Solvable potentials from below for a well with exponential walls

(a) A particle on the line has H = −d²/dx² + V with V = 9e^(−2x) + e^(2x) (ħ²/2m = 1). E₀ < E₁ < … are its levels. Bound the first levels from below, each by its own solvable potential, and enclose the spacing E₁ − E₀.
(b) As in (a), with V = 9e^(−2x) + 9e^(2x).

Bounds are rounded outwards (lower ones down, upper ones up). Percentages and bounds on E₁ − E₀ come from the rounded numbers as printed.

(a) Put y = e^(−x) > 0, so that y′ = −y and V = 9y² + 1/y².

By the min–max principle, V ≥ V₀ + C everywhere puts each level at least C above the matching level of V₀. The best V₀ can differ for each n.

Level n = 0. The Morse potential V₀ = 9y² − 15y has levels eₙ = −(2 − n)² for n < 2, and a continuum from 0. Since
  y²(V − V₀ − 91/8) = 15y³ − 91y²/8 + 1 = (y − 1/2)²(15y + 7/2) + (1/8)(y − 1)² ≥ 0
min–max gives E₀ ≥ −4 + 91/8 = 59/8.

Level n = 1. The Morse potential V₀ = 9y² − 15y has levels eₙ = −(2 − n)² for n < 2, and a continuum from 0. Since
  y²(V − V₀ − 45/4) = 15y³ − 45y²/4 + 1 = (y − 1/2)²(15y + 15/4) + 1/16 ≥ 0
min–max gives E₁ ≥ −1 + 45/4 = 41/4.

Level n = 2. The Morse potential V₀ = 9y² − 21y has levels eₙ = −(3 − n)² for n < 3, and a continuum from 0. Since
  y²(V − V₀ − 14) = 21y³ − 14y² + 1 = 21y(y − 1/2)² + 7(y − 3/8)² + 1/64 ≥ 0
min–max gives E₂ ≥ −1 + 14 = 13.

Upper bounds. The eigenvalues of H on any two-dimensional subspace, its Ritz values, lie above E₀ and E₁ in turn. Take φ = y⁴ e^(−7y) and the orthogonal χ = (y − 4/7)φ. Matrix elements are taken as (g, Hh) = ∫(g′h′ + Vgh). Averaging over the normalized φ², ⟨yⁿ⁺¹⟩/⟨yⁿ⟩ = (n + 8)/14, so ⟨1/y²⟩ = 14/3, ⟨1/y⟩ = 2, ⟨y⟩ = 4/7, ⟨y²⟩ = 18/49, ⟨y³⟩ = 90/343 and ⟨y⁴⟩ = 495/2401. Then
  (φ, Hφ) = ⟨58y² − 56y + 16 + 1/y²⟩ = 1044/49 − 32 + 16 + 14/3 = 1466/147
  (φ, Hχ) = ⟨58y³ − 673y²/7 + 52y − 64/7 + 1/y − 4/(7y²)⟩ = 5220/343 − 12114/343 + 208/7 − 64/7 + 2 − 8/3 = −200/1029
  (χ, Hχ) = ⟨58y⁴ − 954y³/7 + 5681y²/49 − 288y/7 + 305/49 − 8/(7y) + 16/(49y²)⟩ = 28710/2401 − 85860/2401 + 102258/2401 − 1152/49 + 305/49 − 16/7 + 32/21 = 761/1029
  ‖χ‖² = ⟨y² − 8y/7 + 16/49⟩ = 18/49 − 32/49 + 16/49 = 2/49
The Ritz values solve (E − 1466/147)(E − 761/42) = 20000/21609, so E₀ ≤ 2753/196 − √((2395/588)² + 20000/21609) < 9.9 and E₁ ≤ 2753/196 + √((2395/588)² + 20000/21609) < 18.3.

So 7.3 ≤ E₀ ≤ 9.9 and 10.2 ≤ E₁ ≤ 18.3, which gives 0.3 ≤ E₁ − E₀ ≤ 11.0. Numerically (not certified) the levels are 9.70, 17.52 and 26.14, so the lower bounds 7.3, 10.2 and 13.0 miss by 31%, 94% and 168% of the first spacing.

(b) Put y = e^(−x) > 0, so that y′ = −y and V = 9y² + 9/y².

Level n = 0. The Morse potential V₀ = 9y² − 21y has levels eₙ = −(3 − n)² for n < 3, and a continuum from 0. Since
  y²(V − V₀ − 119/4) = 21y³ − 119y²/4 + 9 = 21y(y − 1)² + (49/4)(y − 6/7)² ≥ 0
min–max gives E₀ ≥ −9 + 119/4 = 83/4.

Level n = 1. The Morse potential V₀ = 9y² − 27y has levels eₙ = −(4 − n)² for n < 4, and a continuum from 0. Since
  y²(V − V₀ − 35) = 27y³ − 35y² + 9 = 27y(y − 5/6)² + 10(y − 15/16)² + 27/128 ≥ 0
min–max gives E₁ ≥ −9 + 35 = 26.

Level n = 2. The Morse potential V₀ = 9y² − 33y has levels eₙ = −(5 − n)² for n < 5, and a continuum from 0. Since
  y²(V − V₀ − 198/5) = 33y³ − 198y²/5 + 9 = (y − 4/5)²(33y + 66/5) + 69/125 ≥ 0
min–max gives E₂ ≥ −9 + 198/5 = 153/5.

Upper bounds. Take φ = y⁷ e^(−7y) and the orthogonal χ = (y − 1)φ. Averaging over the normalized φ², ⟨yⁿ⁺¹⟩/⟨yⁿ⟩ = (n + 14)/14, so ⟨1/y²⟩ = 49/39, ⟨1/y⟩ = 14/13, ⟨y⟩ = 1, ⟨y²⟩ = 15/14, ⟨y³⟩ = 60/49 and ⟨y⁴⟩ = 510/343. Then
  (φ, Hφ) = ⟨58y² − 98y + 49 + 9/y²⟩ = 435/7 − 98 + 49 + 147/13 = 2225/91
  (φ, Hχ) = ⟨58y³ − 163y² + 154y − 49 + 9/y − 9/y²⟩ = 3480/49 − 2445/14 + 154 − 49 + 126/13 − 147/13 = −303/1274
  (χ, Hχ) = ⟨58y⁴ − 228y³ + 332y² − 210y + 58 − 18/y + 9/y²⟩ = 29580/343 − 13680/49 + 2490/7 − 210 + 58 − 252/13 + 147/13 = 12007/4459
  ‖χ‖² = ⟨y² − 2y + 1⟩ = 15/14 − 2 + 1 = 1/14
The Ritz values solve (E − 2225/91)(E − 24014/637) = 91809/115934, so E₀ ≤ 39589/1274 − √((8439/1274)² + 91809/115934) < 24.4 and E₁ ≤ 39589/1274 + √((8439/1274)² + 91809/115934) < 37.8.

So 20.7 ≤ E₀ ≤ 24.4 and 26.0 ≤ E₁ ≤ 37.8, which gives 1.6 ≤ E₁ − E₀ ≤ 17.1. Numerically (not certified) the levels are 24.24, 37.17 and 50.96, so the lower bounds 20.7, 26.0 and 30.6 miss by 27%, 86% and 157% of the first spacing.